Effective mass along ∇z from the ground state's density, in a hexagonal lattice with space group P6₃mc

In the infinite continuum, H = −∇² + (∇²√ρ)/√ρ has ground state √ρ, where

ρ = 1 + 0.25 C₁ − 0.35 C₂
C₁ = [sin x − sin y − sin(x − y)] cos z
C₂ = sin 2z

The coordinates are the phases of the reciprocal basis vectors, in which ∇² = ∂x² + ∂x∂y + ∂y² + 0.5∂z². For small k along ∇z the lowest band is φ|k|². Bound φ = m/m*, which is also a mean-field condensate's superfluid fraction at this density.

Bounds are rounded outwards (lower ones down, upper ones up). Percentages come from the printed numbers.

For periodic u, the state √ρ exp(iκ(z + u)) has energy κ²J, where J = ⟨ρ|∇(z + u)|²⟩ is a mean over the cell. The best u is exact to order κ², so φ = min J/0.5. Subdividing the cell proves 0.13 ≤ ρ ≤ 1.87, so φ ≥ 0.13. By Cauchy–Schwarz, any conserved current also gives a lower bound. A uniform one gives φ ≥ 1/⟨1/ρ⟩ ≥ 0.85, and straight streamlines (Leggett) the mean of each line's harmonic mean, φ ≥ 0.86. At fixed z, ρ averages to 1 − 0.35 sin 2z, so the best u(z) gives the harmonic mean of that, φ ≤ 0.937.

Any u has a residual r = ∇·ρ∇(z + u), and correcting it would lower J by exactly ⟨r (−∇·ρ∇)⁻¹ r⟩. Replacing ρ there by its extremes puts the minimum between J − R/0.13 and J − R/1.87, where R = ⟨r (−∇²)⁻¹ r⟩. These nine waves are needed, with −∇²f = tf:

wave | t | mean square
f₁ = [sin x − sin y − sin(x − y)] sin z | 1.5 | 3/4
f₂ = cos 2z | 2 | 1/2
f₃ = [sin x − sin y − sin(x − y)] cos z | 1.5 | 3/4
f₄ = sin 2z | 2 | 1/2
f₅ = [cos x + cos y + cos(x − y)] sin 2z | 3 | 3/4
f₆ = [cos(2x − y) + cos(x − 2y) + cos(x + y)] sin 2z | 5 | 3/4
f₇ = [sin x − sin y − sin(x − y)] cos 3z | 5.5 | 3/4
f₈ = [cos 2x + cos 2y + cos(2x − 2y)] sin 2z | 6 | 3/4
f₉ = sin 4z | 8 | 1/2

∇z·∇C₁ = −0.5 f₁ and ∇z·∇C₂ = f₂. So u = 0 has r = −0.125 f₁ − 0.35 f₂ and R = 0.125²×(3/4)/1.5 + 0.35²×(1/2)/2 ≈ 0.03844, giving 0.408 ≤ φ ≤ 0.959, which gains nothing from below. Next vary u in f₁ and f₂.

−∇·(C₁∇f₁) = (3/4) f₄ − (3/4) f₅ + (5/4) f₆ − (3/4) f₈
−∇·(C₂∇f₁) = (1/4) f₃ − (5/4) f₇
−∇·(C₁∇f₂) = (1/2) f₃ + (3/2) f₇
−∇·(C₂∇f₂) = 2 f₉

With coefficients c₁ and c₂, J = 0.5 + 0.1875 c₁ + 0.35 c₂ + 1.125 c₁² + c₂². Near its minimum, u = −0.08 f₁ − 0.17 f₂ has J ≈ 0.4616 and
r = −0.005 f₁ − 0.01 f₂ + 0.01425 f₃ + 0.015 f₄ − 0.015 f₅ + 0.025 f₆ + 0.09875 f₇ − 0.015 f₈ − 0.119 f₉.
Then R ≈ 0.00259 (its largest parts being 51% from f₇, 34% from f₉ and 3.9% from f₃), so 0.883 ≤ φ ≤ 0.921. The best u has the symmetry of ∇z·∇ρ, and all such waves up to a cutoff give:

symmetrized waves in u | J/0.5 ≤ | φ ≥ | φ ≤ | width/(1 − φ) | time
5 with t ≤ 2 | 0.923 | 0.883 | 0.921 | 45% | 1 ms
13 with t ≤ 5 | 0.923 | 0.884 | 0.920 | 43% | 1 ms
31 with t ≤ 9.5 | 0.9169 | 0.9126 | 0.9166 | 4.8% | 16 ms
73 with t ≤ 19.5 | 0.91616 | 0.91556 | 0.91612 | 0.67% | 6 ms
162 with t ≤ 35.5 | 0.916047 | 0.915984 | 0.916043 | 0.070% | 19 ms
361 with t ≤ 63 | 0.9160336 | 0.9160283 | 0.9160332 | 0.0058% | 52 ms
741 with t ≤ 105 | 0.91603236 | 0.91603205 | 0.91603234 | 0.00035% | 0.1 s

So 1.09166451 ≤ m*/m ≤ 1.09166487. Second order in ρ − 1 gives 1 − 0.03844/0.5, which is provably too high, by about 8.4% of 1 − φ. Along ∇x, φ lies in [0.9831, 0.9832], so that direction is lighter.

Changing the modulation gives:

ρ | second order | certified φ
1 + 0.125 C₁ − 0.175 C₂ | 0.9808 | [0.9804, 0.9805]
1 − 0.35 C₂ | 0.9388 | [0.9367, 0.9368]
1 + 0.25 C₁ | 0.9844 | [0.9837, 0.9838]